XY chain of five spins with a mode that stretches one bond and shortens another

With Pauli matrices X, Y, Z, and no cut-off on the quanta, whose energy is the unit,
H = h + a†a + gV(a + a†), g = 0.2,
h = −0.5(X₁X₂ + Y₁Y₂ + X₂X₃ + Y₂Y₃ + X₃X₄ + Y₃Y₄ + X₄X₅ + Y₄Y₅),
V = −X₂X₃ − Y₂Y₃ + X₄X₅ + Y₄Y₅.
Enclose the lowest energy E.

Bounds are rounded outwards (lower ones down, upper ones up). Gaps come from the printed numbers.

h has the lowest level −2.7321. With |A|² = A†A, dropping |a + gV|² leaves h − 0.04V² ≥ −2.816, where
V² = 4 − 2(Z₂Z₃ + Z₄Z₅) − 2(X₂X₃X₄X₅ + X₂X₃Y₄Y₅ + Y₂Y₃X₄X₅ + Y₂Y₃Y₄Y₅).
The bound ignores the commutators
C = [h, V] = i(X₁Z₂Y₃ − Y₁Z₂X₃ − X₂Z₃Y₄ + Y₂Z₃X₄ − X₃Z₄Y₅ + Y₃Z₄X₅),
D = [V, C] = 2(X₁X₂ + Y₁Y₂) + 4(X₃X₄ + Y₃Y₄) + 4(X₂Z₃Z₄X₅ + Y₂Z₃Z₄Y₅),
C†C = 6 − 2(Z₁Z₃ + Z₂Z₄ + Z₃Z₅) + 2(X₁X₂X₃X₄ + X₁Y₂X₃Y₄ + Y₁X₂Y₃X₄ + Y₁Y₂Y₃Y₄ + X₁Z₂Z₄X₅ + Y₁Z₂Z₄Y₅ − X₂X₃X₄X₅ − X₂Y₃X₄Y₅ − Y₂X₃Y₄X₅ − Y₂Y₃Y₄Y₅).

Eigenstates have ⟨[H, Va]⟩ = ⟨(C − V)a − gV²⟩ = 0. Adding cg times this and its adjoint turns the square into |a + g(1 − c)V − gcC|², and leaves h − g²[(1 + c²)V² − c(1 − c)D + c²C†C]. Its lowest level, a lower bound on E for any c, is at least −2.794 at c = 0.1, −2.787 at 0.15, −2.784 at 0.2, −2.785 at 0.25 and −2.788 at 0.3 (near the best of eleven values tried, 10 ms in all). For c = 0.2 the operator is
h − 0.0416V² + 0.0064D − 0.0016C†C = −0.176 − 0.4872(X₁X₂ + Y₁Y₂) + 0.0032(Z₁Z₃ + Z₂Z₄ + Z₃Z₅) − 0.5(X₂X₃ + Y₂Y₃ + X₄X₅ + Y₄Y₅) + 0.0832(Z₂Z₃ + Z₄Z₅) − 0.4744(X₃X₄ + Y₃Y₄) − 0.0032(X₁X₂X₃X₄ + X₁Y₂X₃Y₄ + Y₁X₂Y₃X₄ + Y₁Y₂Y₃Y₄ + X₁Z₂Z₄X₅ + Y₁Z₂Z₄Y₅ − X₂Y₃X₄Y₅ − Y₂X₃Y₄X₅) + 0.0864(X₂X₃X₄X₅ + Y₂Y₃Y₄Y₅) + 0.0832(X₂X₃Y₄Y₅ + Y₂Y₃X₄X₅) + 0.0256(X₂Z₃Z₄X₅ + Y₂Z₃Z₄Y₅).

The adiabatic bound works with the coordinate q = (a + a†)/2 instead. The zero-point energy of an oscillator of frequency κ gives a†a ≥ (1 − κ²)q² − (1 − κ)/2, and what is left can be minimized at each q. The lowest level of h + 0.4qV is concave in q, so it lies above its chords, and its slope is at most 1.6 in size. At q = −1, −0.8, …, 1 it is at least −3.076, −2.973, −2.89, −2.824, −2.772, −2.733, −2.704, −2.687, −2.682, −2.693, −2.729. With κ = 0.7 the worst piece is −2.72 + 0.26q + 0.51q² − 0.15, at q ≈ −0.255, so E ≥ −2.904. A finer and wider grid gives −2.863 at κ = 0.82, and a coherent state at q = −0.1 gives E ≤ −2.740.

Ritz gives −2.7628 with 1 quantum, −2.76563 with 2 and −2.7658961 with 4. From below, E ≥ x if every 32×32 pivot Fₙ = h + n − x − (n + 1)g²VFₙ₊₁⁻¹V is positive, where a completed square shows Fₙ ≥ n/2 for large n. With that and Ritz at 15 quanta, E is in [−2.7658977, −2.7658976] (40 ms). Relative to the shift from h's level (≈ 0.0338) the gaps are 148% (square), 54% (commutator) and 287% (adiabatic).

uncertified means | h | V² | D | C†C
lowest level at c = 0 | −2.72 | 2.43 | 7.23 | 6.44
at c = 0.2 | −2.72 | 2.27 | 6.86 | 6.23
Ritz state, with ⟨a†a⟩ ≈ 0.022 | −2.71 | 2.12 | 6.41 | 6.24

As g varies, with the lower bounds on the left:
g | square | commutator (c) | adiabatic (κ) | E | coherent state
0.05 | −2.737 | −2.735 (0.2) | −2.756 (0.97) | [−2.734, −2.733] | −2.732
0.1 | −2.751 | −2.744 (0.2) | −2.785 (0.94) | [−2.740, −2.739] | −2.733
0.15 | −2.776 | −2.760 (0.2) | −2.821 (0.88) | [−2.750, −2.749] | −2.736
0.2 | −2.816 | −2.784 (0.2) | −2.863 (0.82) | [−2.766, −2.765] | −2.740
0.3 | −2.971 | −2.884 (0.2) | −3.003 (0.6) | [−2.830, −2.829] | −2.755
0.4 | −3.409 | −3.253 (0.2) | −3.465 (0.15) | [−3.115, −3.114] | −2.995